Electrons at fillings 1/5, 3/8 and 5/7 of the lowest Landau level, with Rytova–Keldysh screening

Spin-polarized electrons on the infinite plane are confined to the lowest Landau level, with ν particles per flux quantum. Lengths are in magnetic lengths ℓ, and energies in e²/ℓ. The sheet is polarizable, with screening length 4. The pair potential is v(r) = ∫₀^∞ exp(−z) dz/√(r² + 16z²), with transform v̂(k) = 2π/(k(1 + 4k)). We bound ε, the least interaction energy per particle less the uniform mean field, in this projected model.

Bounds are rounded outwards: lower ones and their terms down, and upper ones (the trial states' energies) up. Gaps and percentages come from the printed numbers.

The guiding centres Rⱼ have a structure factor s = ⟨|Σⱼ exp(ik·Rⱼ)|²⟩/N ≥ 0, averaged over angles and without the mean density's peak. Write x = k² and [f] = ∫s f exp(−x/2) dx. A particle has on average aₘ = 2ν − 2(−1)ᵐ + [Lₘ] ≥ 0 partners of relative angular momentum m, with Laguerre's Lₘ(x). The statistics make aₘ = 0 for even m. Pairs of holes can't be negative in number either, so aₘ ≥ 8 − 4/ν for odd m. With U = v̂/(4π), ε = ε₀ + [U]/2, where ε₀ = −½∫U exp(−x/2) dx = −0.211431, rounded down. Since s ≥ 0, any W ≤ U has [W] ≤ [U]. A certificate is a W whose moment the constraints bound from below. Interval arithmetic proves each inequality for all x > 0.

Those are the pair constraints. For three-fermion operators O, ⟨O†O + OO†⟩ ≥ 0 gives matrix conditions on the same unknowns. T2 is for a pair with odd m and a hole with angular momentum j about it, up to some m + j. Its diagonal is aₘ/4 + [ψ] ≥ 1, where ψ = 2(i!/(i + l)!) xˡ Lᵢ⁽ˡ⁾(x)² exp(−x/2), i = min(m, j) and l = |m − j|. T1 is for three particles, up to some total angular momentum, and starts with 3a₁ + a₃ ≥ 16 − 16/(3ν).

ν = 1/5.
W = 0.0951L₀ + 0.0312L₁ + 0.0103L₂ + 0.0032L₃ = 0.1398 − 0.0614x + 0.0199x²/2 − 0.0032x³/6 ≤ U

x | 0.5 | 1 | 1.8 | 4 | 7.6 | 10 | 15
U | 0.1847 | 0.1000 | 0.0585 | 0.0278 | 0.0151 | 0.0116 | 0.0078
W | 0.1115 | 0.0878 | 0.0584 | 0.0193 | 0.0138 | −0.0125 | −0.3425

So [W] = 0.142 − 0.2796ν + 0.0312a₁ + 0.0032a₃, and ε ≥ −0.21144 + 0.04304 = −0.16840.

ν = 3/8.
W = 0.0769L₀ + 0.0197L₁ + 0.0053L₂ + 0.0013L₃ = 0.1032 − 0.0342x + 0.0092x²/2 − 0.0013x³/6 ≤ U

x | 0.5 | 1 | 2 | 2.7 | 4 | 8 | 15
U | 0.1847 | 0.1000 | 0.0531 | 0.0402 | 0.0278 | 0.0144 | 0.0078
W | 0.0872 | 0.0734 | 0.0515 | 0.0401 | 0.0261 | 0.0131 | −0.1061

So [W] ≥ 0.04731 + 0.0158a₁ + 0.0013(3a₁ + a₃ − 16/9), and ε ≥ −0.21144 + 0.02365 = −0.18779.

ν = 5/7.
W = 0.08995L₀ + 0.02711L₁ + 0.00918L₂ + 0.00292L₃ + 0.00071L₄ + 0.00011L₅ = 0.12998 − 0.05762x + 0.0233x²/2 − 0.00686x³/6 + 0.00126x⁴/24 − 0.00011x⁵/120 ≤ U

x | 0.5 | 1 | 2.2 | 4 | 7.8 | 10 | 15 | 20.1
U | 0.1847 | 0.1000 | 0.0486 | 0.0278 | 0.0147 | 0.0116 | 0.0078 | 0.0059
W | 0.1039 | 0.0829 | 0.0486 | 0.0252 | 0.0146 | 0.0088 | −0.0101 | −0.0442

So [W] ≥ 0.026050 + 0.02711(a₁ − 12/5) + 0.00292(a₃ − 12/5) + 0.00011(a₅ − 12/5), and ε ≥ −0.211431 + 0.013025 = −0.198406.

Upper bounds come from Hartree–Fock states. Uniform occupation gives νε₀, and each density wave adds its direct energy less its exchange.

State | ν = 1/5 | ν = 3/8 | ν = 5/7
uniform occupation | −0.0422 | −0.0792 | −0.15102
stripes | −0.1399 (period 5.5) | −0.1631 (period 4.5) | −0.18810 (period 4.8)
triangular Wigner crystal | −0.1577 | −0.1730 | −0.19376 (of holes)
triangular crystal of 2-particle bubbles | −0.1312 | −0.1657 | −0.18776 (of holes)

Optimized lower bounds follow, first from the pair constraints up to a given m, and last with one group of them left out.

Constraints | ν = 1/5 | ν = 3/8 | ν = 5/7 | Time
s ≥ 0 alone | −0.2115 | −0.2115 | −0.21144 | –
m ≤ 1 | −0.1769 | −0.1901 | −0.20034 | 0.04 s
m ≤ 3 | −0.1682 | −0.1885 | −0.19853 | 0.05 s
m ≤ 5 | −0.1658 | −0.1881 | −0.19840 | 0.05 s
m ≤ 7 | −0.1653 | −0.1881 | −0.19833 | 0.06 s
m ≤ 11 | −0.1653 | −0.1878 | −0.19830 | 0.07 s
m ≤ 15 | −0.1653 | −0.1878 | −0.19827 | 0.1 s
m ≤ 19 | −0.1652 | −0.1878 | −0.19826 | 0.1 s
pairs and T1 to 15 | −0.1652 | −0.1874 | −0.19826 | 0.2 s
pairs and T2 to 4 | −0.1652 | −0.1878 | −0.19826 | 0.2 s
pairs and T2 to 10 | −0.1650 | −0.1856 | −0.19769 | 0.6 s
pairs and T1 to 15 and T2 to 16 | −0.1646 | −0.1852 | −0.19729 | 1.2 s
m ≤ 19 without the statistics' zeros | −0.1652 | −0.1884 | −0.19835 | –
m ≤ 19 without aₘ ≥ 0 | −0.1878 | −0.1929 | −0.19826 | –
m ≤ 19 without hole pairs | – | – | −0.20296 | –

With gaps relative to the best trial state's gain over uniform occupation:
At ν = 1/5, −0.1646 ≤ ε ≤ −0.1577 (6.0%); T1 and T2 close 8.0% of the gap that pairs leave.
At ν = 3/8, −0.1852 ≤ ε ≤ −0.1730 (13%); T1 and T2 close 18% of the gap that pairs leave.
At ν = 5/7, −0.19729 ≤ ε ≤ −0.19376 (8.3%); T1 and T2 close 22% of the gap that pairs leave.

The first amplitudes at the relaxations' optima are uncertified, and 0 means under 0.0005.

m | 1 | 3 | 5 | 7
pseudopotential Vₘ | 0.265 | 0.200 | 0.169 | 0.150
ν = 1/5: aₘ with pair constraints | 0 | 0 | 0 | 0.83
with T1 and T2 | 0 | 0 | 0.36 | 1.07
in the best trial state | 0.01 | 0.17 | 0.71 | 1.38
ν = 3/8: aₘ with pair constraints | 0 | 1.37 | 4.63 | 0.57
with T1 and T2 | 0 | 2.45 | 2.06 | 0.95
in the best trial state | 0.46 | 1.80 | 2.13 | 1.34
ν = 5/7: aₘ with pair constraints | 2.40 | 2.40 | 3.49 | 3.83
with T1 and T2 | 2.40 | 2.66 | 3.31 | 2.80
in the best trial state | 2.45 | 2.76 | 3.12 | 3.10